Weighted cluster bounds for the Hubbard model on the two-leg ladder at n = 1

Spin-½ electrons move on an infinite one-dimensional lattice with sites A and B in each cell. Each cell's bonds, with the far end's cell offset in brackets, are of two types:
  α (legs): A–A(1), B–B(1), with t = 1
  β (rungs): A–B, with t = 0.5
Each site has three bonds.

  H = −Σ_bonds t T_ij + Σ_sites (U/2) q_i²,

with T_ij = Σ_σ (c†_iσ c_jσ + h.c.) and q_i = n_i − 1. Here U = 2. There is n = 1 electron per site, and e is the ground-state energy per site. How well do clusters of 2 to 8 sites, and stars, bound e from below?

Bounds are rounded outwards (lower ones down, upper ones up), and levels are rounded down unless marked “about”; a tiny safety margin can shift even round values. Unless stated otherwise, gaps and percentages come from the printed numbers.

Single bonds. Sharing each site's terms equally among its bonds writes H as a sum of two-site operators h.
  α, 2 per cell: h = −T_12 + (1/3)(q_1² + q_2²). Its covalent and even ionic singlets form [[0, −2], [−2, 2/3]]. With N = 0 to 4 electrons the lowest levels are 2/3, −2/3, 1/3 − (1/3)√37 ≥ −1.6943, −2/3 and 2/3.
  β, 1 per cell: h = −0.5 T_12 + (1/3)(q_1² + q_2²). Its covalent and even ionic singlets form [[0, −1], [−1, 2/3]]. The levels are 2/3, −1/6, 1/3 − (1/3)√10 ≥ −0.7208, −1/6 and 2/3.
The minima add, so e ≥ [2 × (−1.6943) − 0.7208]/2 = −2.0547.

Stars. Give each site its own terms and half of each of its bonds. Its neighbours then enter through a single orbital 2, with hopping ½√(Σt²).
  Σt² = 2 × 1² + 0.5², so h = −0.75 T_12 + q_1², with lowest levels 1, 0.5 − 0.25√13 ≥ −0.4014, 0.5 − 0.5√10 ≥ −1.0812, 0.5 − 0.25√13 ≥ −0.4014 and 1 for N = 0 to 4.
So e ≥ 2 × (−1.0812)/2 = −1.0812.

Upper bounds come from trial states. Uncorrelated sites, filled at random so as to minimize just the on-site terms, have energy 0. A Hartree–Fock state in a doubled cell (local spins up to 0.18, hardly any net spin) gives e ≤ −0.8235. Matrix-product states of bond dimension 16, 40 and 100 give e ≤ −0.8385, −0.8622 and −0.8747. A gap is the distance from a lower bound to −0.8747, relative to the energy 0.8747 gained over the uncorrelated sites.

Anderson's clusters. Averaging a ground state over the lattice's symmetries keeps its energy and gives equivalent terms equal means. All sites are equivalent. So if a cluster operator h has the same total coefficient, for each type of term, as one cell of H, then 2e = ⟨h⟩, which is at least the lowest level λ of h over all sectors of particle number and Sᶻ. Particle–hole symmetry makes a chemical potential unnecessary. A cluster's means refer to the lowest state of h, or to a mixture if there are several. The table gives the lower bound on e when each total is shared equally, and when the shares are optimized. Sites are named by position, so B1 is site B of cell 1.
row | sites | shape | bonds | largest sector | equal weights | optimized | gap | seconds
(a) | A0 B0 A1 | path | 1α 1β | 9 | −1.7405 | −1.6192 | 85% | <0.1
(b) | A0 B0 A1 B1 | 4-ring | 2α 2β | 36 | −1.5626 | −1.5626 | 79% | <0.1
(c) | A0 A1 B1 A2 | star | 2α 1β | 36 | −1.2053 | −1.0812 | 24% | <0.1
(d) | A0 B0 A1 B1 A2 | 4-ring, one dangling site | 3α 2β | 100 | −1.2391 | −1.0782 | 23% | 0.3
(e) | A0 B0 A1 B1 A2 B2 | two 4-rings | 4α 3β | 400 | −1.1492 | −1.0717 | 23% | 0.3
(f) | A0 B0 A1 B1 A2 B2 A3 | two 4-rings, one dangling site | 5α 3β | 1225 | −1.0996 | −1.0243 | 17% | 2
(g) | A0 B0 A1 B1 A2 B2 A3 B3 | three 4-rings | 6α 4β | 4900 | −1.0717 | −0.9900 | 13% | 4
With equal weights (d) loses to some smaller cluster. Optimized, (f) with 7 sites beats every equal-weight row. At equal size, optimized (c) beats (b) despite having fewer bonds.

Number the sites as listed, from 1. Row (a) has bonds α 13, β 12. Its optimized weights round to
  h = −2 T_13 − 0.5 T_12 + 1.31 q_1² + 0.69 q_3².
With 0, 1, 2, … electrons the lowest levels are about 2.00, −1.07, −3.237, −3.239, −3.237, −1.07, 2.00. The proved minimum gives e ≥ −3.2392/2 = −1.6196. A separate certificate, not shown, has less rounded coefficients, and its own minimum over all particle numbers gives −1.6192.

Row (d) has bonds α 13 24 35, β 12 34. Its optimized weights round to
  h = −0.99 T_13 − 0.02 T_24 − 0.99 T_35 − 0.03 T_12 − 0.47 T_34 + 0.01 q_1² + 1.8 q_3² + 0.19 q_5².
The levels are about 2.00, −0.65, −2.07, −2.135, −2.155, −2.156, −2.155, −2.135, −2.07, −0.65, 2.00. The proved minimum gives e ≥ −2.1565/2 ≥ −1.0783. A separate certificate with less rounded coefficients gives −1.0782.

Row (e) has bonds α 13 24 35 46, β 12 34 56. Its optimized weights round to
  h = −2(T_13 + T_24 + T_35 + T_46)/4 − 0.05(T_12 + T_56)/2 − 0.45 T_34 + 0.28(q_1² + q_2² + q_5² + q_6²)/4 + 1.72(q_3² + q_4²)/2.
The levels are about 2.00, 0.37, −0.92, −1.53, −2.04, −2.106, −2.143, −2.106, −2.04, −1.53, −0.92, 0.37, 2.00. The proved minimum gives e ≥ −2.1434/2 = −1.0717.

Row (g) has bonds α 13 24 35 46 57 68, β 12 34 56 78. In its certificate, h is the sum over rows of the coefficient times the average of the operators.
operators | equal share | mean at equal shares (uncertified) | optimized coefficient, rounded
T_ij on α bonds, total −2:
  T_13, T_24, T_57, T_68 | 2/3 | 1.67 | −1.03
  T_35, T_46 | 1/3 | 0.87 | −0.97
T_ij on β bonds, total −0.5:
  T_12, T_78 | 1/2 | 0.05 | −0.17
  T_34, T_56 | 1/2 | 0.04 | −0.33
q_i², total 2:
  q_1², q_2², q_7², q_8² | 1/2 | 0.32 | 0.09
  q_3², q_4², q_5², q_6² | 1/2 | 0.37 | 1.91
The levels are about 2.00, 0.81, −0.25, −0.93, −1.50, −1.72, −1.938, −1.962, −1.980, −1.962, −1.938, −1.72, −1.50, −0.93, −0.25, 0.81, 2.00. The proved minimum gives e ≥ −1.9802/2 = −0.9901. A separate certificate with less rounded coefficients gives −0.9900. Equal weights let ⟨T_13⟩ exceed ⟨T_35⟩ by 0.80, and the optimum brings both to about 1.31.

Reweighting (g) gains 0.0817, or 41% of its gap at equal weights. By the unrounded bounds of separate runs, reweighting only T_ij gives 54% of that gain and only q_i² gives 10%.

The gap 0.1153 of (g) splits among the terms of H by the difference of their uncertified means:
term | coefficient per site | mean in the bound | in the best trial state | part of the gap
T_ij on α bonds | −1 | 1.314 | 1.150 | 0.164
T_ij on β bonds | −0.25 | 0.131 | 0.306 | −0.044
q_i² | 1 | 0.357 | 0.352 | −0.005

Result: −0.9900 ≤ e ≤ −0.8747, a gap of 13%. The lower bound comes from the separate certificate for row (g). The best mean-field energy found, −0.8235, is too high by 0.0512 to 0.1665.